Testing the largest local energy for a quadratic-plus-quartic potential in three dimensions

(a) A particle in three dimensions has H = −∇² + V with V = r⁴ − 9r² (ħ²/2m = 1). E₀ is its lowest energy. The ground state has no node, so work among radial states. Here ∇²ψ = ψ″ + 2ψ′/r, with weight r². Let φ > 0 have −φ′/φ = W, where W = 2r² − 4r. Prove or refute the claim E₀ ≤ sup Hφ/φ.
(b) As in (a), with V = 9r⁴ − 9r² and W = r/2 − 4r².

Bounds are rounded outwards (lower ones down, upper ones up). Gaps and percentages come from the rounded numbers as printed.

(a) The local energy is U = Hφ/φ = V + div W − W², where div W = W′ + 2W/r. Here
  div W = 8r − 12 and W² = 4r⁴ − 16r³ + 16r²
  U = −3r⁴ + 16r³ − 25r² + 8r − 12
  −45/4 − U = 3r⁴ − 16r³ + 25r² − 8r + 3/4 = 3(r² − 8r/3 + 1/2)² + 2r²/3 ≥ 0
so sup U ≤ −45/4 = −11.25. As φ = e^(2r² − 2r³/3) decays, its energy is an average of U, and the claim is true.

The other half of Barta's inequality, E₀ ≥ inf U, holds for any other W too, and needs no decay. With W = kr² + b + a/r, U = (1 − k²)r⁴ − (2bk + 9)r² + (4k − 2ak)r − b² + (2b − 2ab)/r + (a − a²)/r², and inf U is largest near a = 0.996, b = −4.06 and k = 0.958. For W = 24r²/25 − 81/20 + 99/(100r),
  div W = 96r/25 − 81/(10r) + 99/(100r²) and W² = 576r⁴/625 − 972r²/125 + 1188r/625 + 6561/400 − 8019/(1000r) + 9801/(10000r²)
  U = 49r⁴/625 − 153r²/125 + 1212r/625 − 6561/400 − 81/(1000r) + 99/(10000r²)
  r²(U + 407/25) = 49r⁶/625 − 153r⁴/125 + 1212r³/625 − 49r²/400 − 81r/1000 + 99/10000 = (r − 9/4)²[(r − 1/6)²(49r²/625 + 1864r/5625 + 44/625) + 38959r³/820125 + 377r²/607500] + 17r⁵/328050 + 1087r⁴/291600 ≥ 0
so E₀ ≥ −407/25 = −16.28.

Upper bound. Take ψ = χ = r⁷ e^(−r²), so that ψ′/χ = 7/r − 2r. Averaging over the normalized χ², ⟨rⁿ⁺²⟩/⟨rⁿ⟩ = (n + 17)/4, so ⟨1/r²⟩ = 4/15, ⟨r²⟩ = 17/4 and ⟨r⁴⟩ = 323/16. Then
  kinetic = ⟨4r² − 28 + 49/r²⟩ = 17 − 28 + 196/15 = 31/15
  potential = ⟨r⁴ − 9r²⟩ = 323/16 − 153/4 = −289/16
and E₀ ≤ 31/15 − 289/16 = −3839/240 < −15.995.

So −16.280 ≤ E₀ ≤ −15.995, a gap of 6.9% of the zero-point energy (4.12). Numerically (uncertified) E₀ ≈ −16.1260. On the same scale the lower bound misses it by 3.7%, and the upper bounds −11.250 and −15.995 by 118% and 3.2%.

(b) Here
  div W = 3/2 − 16r and W² = 16r⁴ − 4r³ + r²/4
  U = −7r⁴ + 4r³ − 37r²/4 − 16r + 3/2
  3/2 − U = 7r⁴ − 4r³ + 37r²/4 + 16r = 7r²(r − 2/7)² + 243r²/28 + 16r ≥ 0
so sup U ≤ 3/2 = 1.5. That would bound E₀ if φ were a trial state, but it is not normalizable.

With W = br² + a, U = (9 − b²)r⁴ − (2ab + 9)r² + 4br − a² + 2a/r, and inf U is largest near a = 0.163 and b = 2.52. For W = 41r²/16 + 5/32,
  div W = 41r/4 + 5/(16r) and W² = 1681r⁴/256 + 205r²/256 + 25/1024
  U = 623r⁴/256 − 2509r²/256 + 41r/4 − 25/1024 + 5/(16r)
  r(U − 31/10) = 623r⁵/256 − 2509r³/256 + 41r²/4 − 15997r/5120 + 5/16 = (r − 1)²[(r − 1/5)²(623r/256 + 1549/320) + (r − 1/3)² + 107r/19200 + 559/72000] + 9r²/128 + 3r/5120 ≥ 0
so E₀ ≥ 31/10 = 3.1. That exceeds 3/2, so the claim is false.

Upper bound. Take ψ = (1 + 5r²/2)χ with χ = e^(−9r²/4), so that ψ′/χ = r/2 − 45r³/4. Averaging over the normalized χ², ⟨rⁿ⁺²⟩/⟨rⁿ⟩ = (n + 3)/9, so ⟨r²⟩ = 1/3, ⟨r⁴⟩ = 5/27, ⟨r⁶⟩ = 35/243 and ⟨r⁸⟩ = 35/243. Then
  norm = ⟨25r⁴/4 + 5r² + 1⟩ = 125/108 + 5/3 + 1 = 413/108
  kinetic = ⟨2025r⁶/16 − 45r⁴/4 + r²/4⟩ = 875/48 − 25/12 + 1/12 = 779/48
  potential = ⟨225r⁸/4 − 45r⁶/4 − 36r⁴ − 9r²⟩ = 875/108 − 175/108 − 20/3 − 3 = −86/27
and E₀ ≤ (779/48 − 86/27)/(413/108) = 805/236 < 3.412.

So 3.100 ≤ E₀ ≤ 3.412, a gap of 5.6% of the zero-point energy (5.61). Numerically (uncertified) E₀ ≈ 3.3590. On the same scale the lower bound misses it by 4.6%, and the upper by 0.94%.